Testing the pair occupations of four fermion modes

Let pᵢ = ⟨nᵢ⟩ and pᵢⱼ = ⟨nᵢnⱼ⟩, in percent. Does any state, with any mixture of particle numbers, have these values?
  (a) p₁ = 80, p₂ = 75, p₃ = 55, p₄ = 50, p₁₂ = 55, p₁₃ = 45, p₁₄ = 40, p₂₃ = 55, p₂₄ = 40, p₃₄ = 20
  (b) p₁ = 48, p₂ = 26, p₃ = 36, p₄ = 54, p₁₂ = 8, p₁₃ = 24, p₁₄ = 36, p₂₃ = 0, p₂₄ = 26, p₃₄ = 12
  (c) p₁ = 56, p₂ = 38, p₃ = 54, p₄ = 40, p₁₂ = 14, p₁₃ = 16, p₁₄ = 20, p₂₃ = 16, p₂₄ = 14, p₃₄ = 20
  (d) p₁ = 40, p₂ = 44, p₃ = 46, p₄ = 64, p₁₂ = 4, p₁₃ = 10, p₁₄ = 28, p₂₃ = 18, p₂₄ = 34, p₃₄ = 38

(a) A two-body density matrix must obey the N-representability conditions D, G and Q. Their diagonal parts say that a pair's four outcomes have nonnegative probabilities, pᵢⱼ, pᵢ − pᵢⱼ, pⱼ − pᵢⱼ and 100 − pᵢ − pⱼ + pᵢⱼ:
modes | both | first only | second only | neither
1 2 | 55 | 25 | 20 | 0
1 3 | 45 | 35 | 10 | 10
1 4 | 40 | 40 | 10 | 10
2 3 | 55 | 20 | 0 | 25
2 4 | 40 | 35 | 10 | 15
3 4 | 20 | 35 | 30 | 15
For three modes, the unknown ⟨nᵢnⱼnₖ⟩ cancels between opposite outcomes. All three agree with probability 100 − pᵢ − pⱼ − pₖ + pᵢⱼ + pᵢₖ + pⱼₖ (the T1 condition), and i alone differs with pᵢ − pᵢⱼ − pᵢₖ + pⱼₖ (T2):
modes | agree | each alone differs
1 2 3 | 45 | 35, 10, 10
1 2 4 | 30 | 25, 20, 25
1 3 4 | 20 | 15, 30, 35
2 3 4 | 35 | 0, 20, 45

All pass, and a mixture of occupations has these values: 10% 0101, 10% 0110, 15% 1000, 10% 1001, 10% 1101, 25% 1110, 20% 1111.

(b) For pairs:
modes | both | first only | second only | neither
1 2 | 8 | 40 | 18 | 34
1 3 | 24 | 24 | 12 | 40
1 4 | 36 | 12 | 18 | 34
2 3 | 0 | 26 | 36 | 38
2 4 | 26 | 0 | 28 | 46
3 4 | 12 | 24 | 42 | 22
For triples:
modes | agree | each alone differs
1 2 3 | 22 | 16, 42, 20
1 2 4 | 42 | 30, 28, 0
1 3 4 | 34 | 0, 36, 30
2 3 4 | 22 | 12, 50, 16

All pass, and a mixture of occupations has these values: 22% 0000, 12% 0010, 18% 0101, 16% 1001, 12% 1010, 12% 1011, 8% 1101.

(c) For pairs:
modes | both | first only | second only | neither
1 2 | 14 | 42 | 24 | 20
1 3 | 16 | 40 | 38 | 6
1 4 | 20 | 36 | 20 | 24
2 3 | 16 | 22 | 38 | 24
2 4 | 14 | 24 | 26 | 36
3 4 | 20 | 34 | 20 | 26
For triples:
modes | agree | each alone differs
1 2 3 | −2 | 42, 24, 36
1 2 4 | 14 | 36, 30, 20
1 3 4 | 6 | 40, 38, 16
2 3 4 | 18 | 28, 32, 22

The negative entry for modes 1, 2 and 3 rules them out. In another form, X = n₁ + n₂ + n₃ − 1 is a whole number, so X(X − 1)/2 ≥ 0. As n² = n, its mean in percent would be
  100 − p₁ − p₂ − p₃ + p₁₂ + p₁₃ + p₂₃ = 100 − 56 − 38 − 54 + 14 + 16 + 16 = −2,
so no state has these values.

(d) For pairs:
modes | both | first only | second only | neither
1 2 | 4 | 36 | 40 | 20
1 3 | 10 | 30 | 36 | 24
1 4 | 28 | 12 | 36 | 24
2 3 | 18 | 26 | 28 | 28
2 4 | 34 | 10 | 30 | 26
3 4 | 38 | 8 | 26 | 28
For triples:
modes | agree | each alone differs
1 2 3 | 2 | 44, 32, 22
1 2 4 | 18 | 42, 34, 6
1 3 4 | 26 | 40, 26, 8
2 3 4 | 36 | 30, 24, 10

All pass. But X = n₁ + n₂ + n₃ − n₄ is a whole number, so X(X − 1)/2 ≥ 0. Its mean in percent would be
  p₄ + p₁₂ + p₁₃ − p₁₄ + p₂₃ − p₂₄ − p₃₄ = 64 + 4 + 10 − 28 + 18 − 34 − 38 = −4,
so no state has these values.